Power iteration with two-sided bounds for two bosons and an impurity on a pentagon

The bonds ⟨ij⟩ are 1–2, 1–5, 2–3, 3–4, 4–5. Two bosons hop with amplitude −t and an impurity with −t′. Two bosons on one site have energy U, and each boson on the impurity's site adds V. Enclose the lowest eigenvalue E₀ for
  (a) t = 2; t′ = 1; U = 2; V = −1
  (b) t = 1; t′ = 4; U = 6; V = 3
  (c) t = 1; t′ = 1; U = 3; V = 3

Bounds are rounded outwards (lower ones down, upper ones up). Percentages come from the rounded numbers as printed.

(a) Let ψ depend on the particles' sites, in the order named. No off-diagonal element is positive, so by Perron–Frobenius some ground state is nonnegative and has every symmetry. Up to the site permutations (1 2 3 4 5) and (1 2)(3 5), and exchanging the bosons, the amplitudes (with their weights) are ψ₁ on [1,1,1] (5), ψ₂ on [1,1,2] (10), ψ₃ on [1,1,3] (10), ψ₄ on [1,2,1] (20), ψ₅ on [1,2,3] (20), ψ₆ on [1,2,4] (10), ψ₇ on [1,3,1] (20), ψ₈ on [1,3,2] (10), ψ₉ on [1,3,4] (20). The weight w counts the configurations that share an amplitude. H is symmetric for the squared norm Σ wψ², and ⟨H⟩ = Σ wψ(Hψ)/Σ wψ². On the amplitudes, H acts as
  (Hψ)₁ = −2ψ₂ − 8ψ₄
  (Hψ)₂ = −ψ₁ + 2ψ₂ − ψ₃ − 4ψ₄ − 4ψ₅
  (Hψ)₃ = −ψ₂ + ψ₃ − 4ψ₅ − 4ψ₆
  (Hψ)₄ = −2ψ₁ − 2ψ₂ − 2ψ₄ − ψ₅ − 2ψ₇ − 2ψ₈
  (Hψ)₅ = −2ψ₂ − 2ψ₃ − ψ₄ − ψ₆ − 2ψ₇ − 2ψ₉
  (Hψ)₆ = −4ψ₃ − 2ψ₅ − 4ψ₉
  (Hψ)₇ = −2ψ₄ − 2ψ₅ − 3ψ₇ − ψ₈ − 3ψ₉
  (Hψ)₈ = −4ψ₄ − 2ψ₇ − 4ψ₉
  (Hψ)₉ = −2ψ₅ − 2ψ₆ − 3ψ₇ − 2ψ₈ − ψ₉

For any positive ψ, E₀ lies between the least and the greatest ratio Hψ/ψ (Collatz–Wielandt), taken entry by entry. A well-chosen constant minus H amplifies the ground state. Apply 1 − H repeatedly, removing common factors. Each row gives valid bounds, rounded outwards, with the first entry that sets each, and the best are kept:
ψ | Hψ | least ratio | greatest ratio
(1, 1, 1, 1, 1, 1, 1, 1, 1) | (−10, −8, −8, −11, −10, −10, −11, −10, −10) | −11.0000 (ψ₄) | −8.0000 (ψ₂)
(11, 9, 9, 12, 11, 11, 12, 11, 11) | (−114, −94, −88, −121, −105, −102, −126, −116, −113) | −10.5455 (ψ₈) | −9.2727 (ψ₆)
(125, 103, 97, 133, 116, 113, 138, 127, 124) | (−1270, −1012, −922, −1368, −1170, −1116, −1411, −1304, −1250) | −10.2858 (ψ₄) | −9.5051 (ψ₃)
The last ψ has ⟨H⟩ = (−793750 − 1042360 − 894340 − 3638880 − 2714400 − 1261080 − 3894360 − 1656080 − 3100000)/(78125 + 106090 + 94090 + 353780 + 269120 + 127690 + 380880 + 161290 + 307520) ≤ −10.1114.

Hence −10.2858 ≤ E₀ ≤ −10.1114, a gap of 1.9% of the trial energy's depth below the best unsymmetrized configuration (at −1). Numerically (uncertified) E₀ ≈ −10.1178, so the lower bound has 96% of the slack.

(b) Now
  (Hψ)₁ = 12ψ₁ − 8ψ₂ − 4ψ₄
  (Hψ)₂ = −4ψ₁ + 6ψ₂ − 4ψ₃ − 2ψ₄ − 2ψ₅
  (Hψ)₃ = −4ψ₂ + 2ψ₃ − 2ψ₅ − 2ψ₆
  (Hψ)₄ = −ψ₁ − ψ₂ − ψ₄ − 4ψ₅ − ψ₇ − ψ₈
  (Hψ)₅ = −ψ₂ − ψ₃ − 4ψ₄ − 4ψ₆ − ψ₇ − ψ₉
  (Hψ)₆ = −2ψ₃ − 8ψ₅ − 2ψ₉
  (Hψ)₇ = −ψ₄ − ψ₅ + 2ψ₇ − 4ψ₈ − 5ψ₉
  (Hψ)₈ = −2ψ₄ − 8ψ₇ − 2ψ₉
  (Hψ)₉ = −ψ₅ − ψ₆ − 5ψ₇ − ψ₈ − 4ψ₉

Apply 8 − H repeatedly:
ψ | Hψ | least ratio | greatest ratio
(1, 1, 1, 1, 1, 1, 1, 1, 1) | (0, −6, −6, −9, −12, −12, −9, −12, −12) | −12.0000 (ψ₅) | 0.0000 (ψ₁)
(8, 14, 14, 17, 20, 20, 17, 20, 20) | (−84, −78, −108, −156, −213, −228, −183, −210, −225) | −11.4000 (ψ₆) | −5.5714 (ψ₂)
(148, 190, 220, 292, 373, 388, 319, 370, 385) | (−912, −1662, −1842, −2811, −3834, −4194, −3432, −3906, −4266) | −11.0806 (ψ₉) | −6.1621 (ψ₁)
The last ψ has ⟨H⟩ = −138372240/13316540 ≤ −10.3910.

Hence −11.0806 ≤ E₀ ≤ −10.3910, a gap of 6.6% of the trial energy's depth below the best unsymmetrized configuration (at 0). Numerically E₀ ≈ −10.4870, so the lower bound has 86% of the slack.

(c) Now
  (Hψ)₁ = 9ψ₁ − 2ψ₂ − 4ψ₄
  (Hψ)₂ = −ψ₁ + 3ψ₂ − ψ₃ − 2ψ₄ − 2ψ₅
  (Hψ)₃ = −ψ₂ + 2ψ₃ − 2ψ₅ − 2ψ₆
  (Hψ)₄ = −ψ₁ − ψ₂ + 2ψ₄ − ψ₅ − ψ₇ − ψ₈
  (Hψ)₅ = −ψ₂ − ψ₃ − ψ₄ − ψ₆ − ψ₇ − ψ₉
  (Hψ)₆ = −2ψ₃ − 2ψ₅ − 2ψ₉
  (Hψ)₇ = −ψ₄ − ψ₅ + 2ψ₇ − ψ₈ − 2ψ₉
  (Hψ)₈ = −2ψ₄ − 2ψ₇ − 2ψ₉
  (Hψ)₉ = −ψ₅ − ψ₆ − 2ψ₇ − ψ₈ − ψ₉

Apply 6 − H repeatedly:
ψ | Hψ | least ratio | greatest ratio
(1, 1, 1, 1, 1, 1, 1, 1, 1) | (3, −3, −3, −3, −6, −6, −3, −6, −6) | −6.0000 (ψ₅) | 3.0000 (ψ₁)
(1, 3, 3, 3, 4, 4, 3, 4, 4) | (−9, −9, −13, −9, −20, −22, −13, −20, −22) | −9.0000 (ψ₁) | −3.0000 (ψ₂)
(15, 27, 31, 27, 44, 46, 31, 44, 46) | (−27, −107, −145, −107, −208, −242, −145, −208, −242) | −5.2609 (ψ₆) | −1.8000 (ψ₁)
(117, 269, 331, 269, 472, 518, 331, 472, 518) | (−561, −1123, −1587, −1123, −2236, −2642, −1587, −2236, −2642) | −5.1004 (ψ₆) | −4.1747 (ψ₂)
The last ψ has ⟨H⟩ = −97868145/20259345 ≤ −4.8307.

Hence −5.1004 ≤ E₀ ≤ −4.8307, a gap of 5.6% of the trial energy's depth below the best unsymmetrized configuration (at 0). Numerically E₀ ≈ −4.8491, so the lower bound has 93% of the slack.